Band bottom of a body-centred orthorhombic array of quantum dots with space group Imma

A particle in the infinite continuum has H = −∇²/(4π²) + V. The cell is spanned by perpendicular vectors of lengths 1, 0.8 and 1.25, with the extra translation (1/2, 1/2, 1/2). With centres in fractional coordinates, V = −0.6 in balls of radius 0.17 centred at (0, 1/4, 0.6) and (0, 3/4, 0.4); and V = 0 elsewhere. Bound its least energy E₀.

Bounds are rounded outwards (lower ones down, upper ones up), and each term in a sum's upper bound is rounded up. Percentage widths come from the printed numbers.

The balls fill f = 4×(4π/3)×0.17³ ≈ 0.082318 of the cell. So ⟨V⟩ ≈ −0.049391, its variance is σ² ≈ 0.027195, and −0.6 ≤ E₀ ≤ −0.04939. Wave vectors are listed in the reciprocal basis, so exp(2πi G·r) is periodic for integers G = (h, j, l) with h + j + l even, and |G|² = h² + 1.5625j² + 0.64l². The ground state is periodic, and every wave but the constant has kinetic energy t = |G|² ≥ 1.64. Temple's bound is ⟨V⟩ − σ²/(1.64 − 0.6 − ⟨V⟩) ≥ −0.0744. Capping all those t at 1.64 lowers H to 1.64 + V minus 1.64 times the projector on the constant. So E is a lower bound if 1.64 + V − E is positive, with harmonic mean at least 1.64. At E = −0.0728 that mean is 1/(0.082318/1.1128 + 0.917682/1.7128) ≈ 1.640009.

The Fourier coefficients are V(G) = V f F S, where F = 3(sin x − x cos x)/x³ at x = 2π|G| × radius, and S is the mean of exp(−2πi G·r) over the centres. Let w sum |V(G)|² over a set of equivalent G, so that by Parseval the w total σ². Among the first shells, it vanishes for (1, 1, 0). Off the constant, H ≥ t − 0.6, so by the Schur complement any E below 1.04 with Σ w/(t − 0.6 − E) ≤ ⟨V⟩ − E is a lower bound. Try E = −0.05861, with F and w calculated from unrounded values:

G | count | t | x | F | S | w | w/(t − 0.54139) ≤
(1, 0, 1) | 4 | 1.64 | 1.37 | 0.825 | −0.809 | 0.004347 | 0.003957
(0, 1, 1) | 4 | 2.2025 | 1.59 | 0.770 | 0.588 | 0.002000 | 0.001205
(0, 0, 2) | 2 | 2.56 | 1.71 | 0.737 | 0.309 | 0.000253 | 0.000126
(2, 0, 0) | 2 | 4 | 2.14 | 0.612 | 1 | 0.001828 | 0.000529
(1, 1, 2) | 8 | 5.1225 | 2.42 | 0.525 | −0.951 | 0.004869 | 0.001063
(2, 1, 1) | 8 | 6.2025 | 2.66 | 0.450 | 0.588 | 0.001363 | 0.000241
(0, 2, 0) | 2 | 6.25 | 2.67 | 0.446 | −1 | 0.000972 | 0.000171

The remaining 0.011563, or 43% of σ², has t ≥ 6.56 and adds at most 0.001922. The total, 0.009214, is under ⟨V⟩ − E ≥ 0.009219, so E₀ ≥ −0.05861, which beats −0.0728.

In real space, cut out a ball of radius 0.235 around each dot, with a free (Neumann) wall, which can only lower the energy. These don't overlap, and H ≥ 0 between them. At E = −0.23377 the radial solution sin(qr)/r has q ≈ 3.8024, no node, and u′/u ≈ −0.8431 at r = 0.17. The outer solution, with decay rate 3.038 and no slope at the wall, has the lower value −0.8433 there. Joined, they make a positive u with Hu ≥ Eu, so E₀ ≥ −0.23377, which is no better than −0.05861.

Now keep all waves below t = Λ, and write [g] for a function's matrix in them. Schur's bound subtracts ([V²] − [V]²)/(Λ − 0.6 − E) from [V]. Capping the kinetic energy at Λ replaces [V] by [1/(Λ + V − E)]⁻¹ − Λ + E, since a positive g is at least [1/g]⁻¹. Either way, E is a lower bound if t plus that matrix has no eigenvalue below E.

waves | Λ | Ritz (upper) | Schur | capped | width/(⟨V⟩ − E₀) | time
1 | 1.64 | −0.049 | −0.074 | −0.073 | 348% | 2 ms
15 | 4 | −0.0532 | −0.0602 | −0.0599 | 97% | 3 ms
55 | 8.81 | −0.0559 | −0.0572 | −0.0572 | 19% | 6 ms
147 | 17.6 | −0.05618 | −0.05662 | −0.05661 | 6.2% | 23 ms
395 | 33.3 | −0.05625 | −0.05643 | −0.05642 | 2.5% | 0.2 s
993 | 61.4 | −0.056284 | −0.056355 | −0.056355 | 1.0% | 2.7 s

So −0.056355 ≤ E₀ ≤ −0.056284. The table's percentages take ⟨V⟩ − E₀ as 0.006893. From 147 waves on, the width falls about as Λ^−1.4. The Ritz state has kinetic energy 0.0077, and 11% of its weight in the balls, which fill 8.2%.

Second-order perturbation theory has Σw/t ≈ 0.002651 + 0.000908 + 0.000099 + 0.000457 + 0.000951 + 0.000220 + 0.000156, plus at most 0.001763. Its energy, in [−0.05660, −0.05483], isn't placed on either side of E₀ by these bounds.

At other strengths:

V scaled by | ⟨V⟩ | capped, one wave | E₀ from 395 waves
−1 | 0.04939 | 0.03676 | [0.04377, 0.04390]
0.25 | −0.01235 | −0.01347 | [−0.012751, −0.012740]
1 | −0.04939 | −0.07280 | [−0.05642, −0.05625]
4 | −0.19756 | −1.06441 | [−0.3621, −0.3571]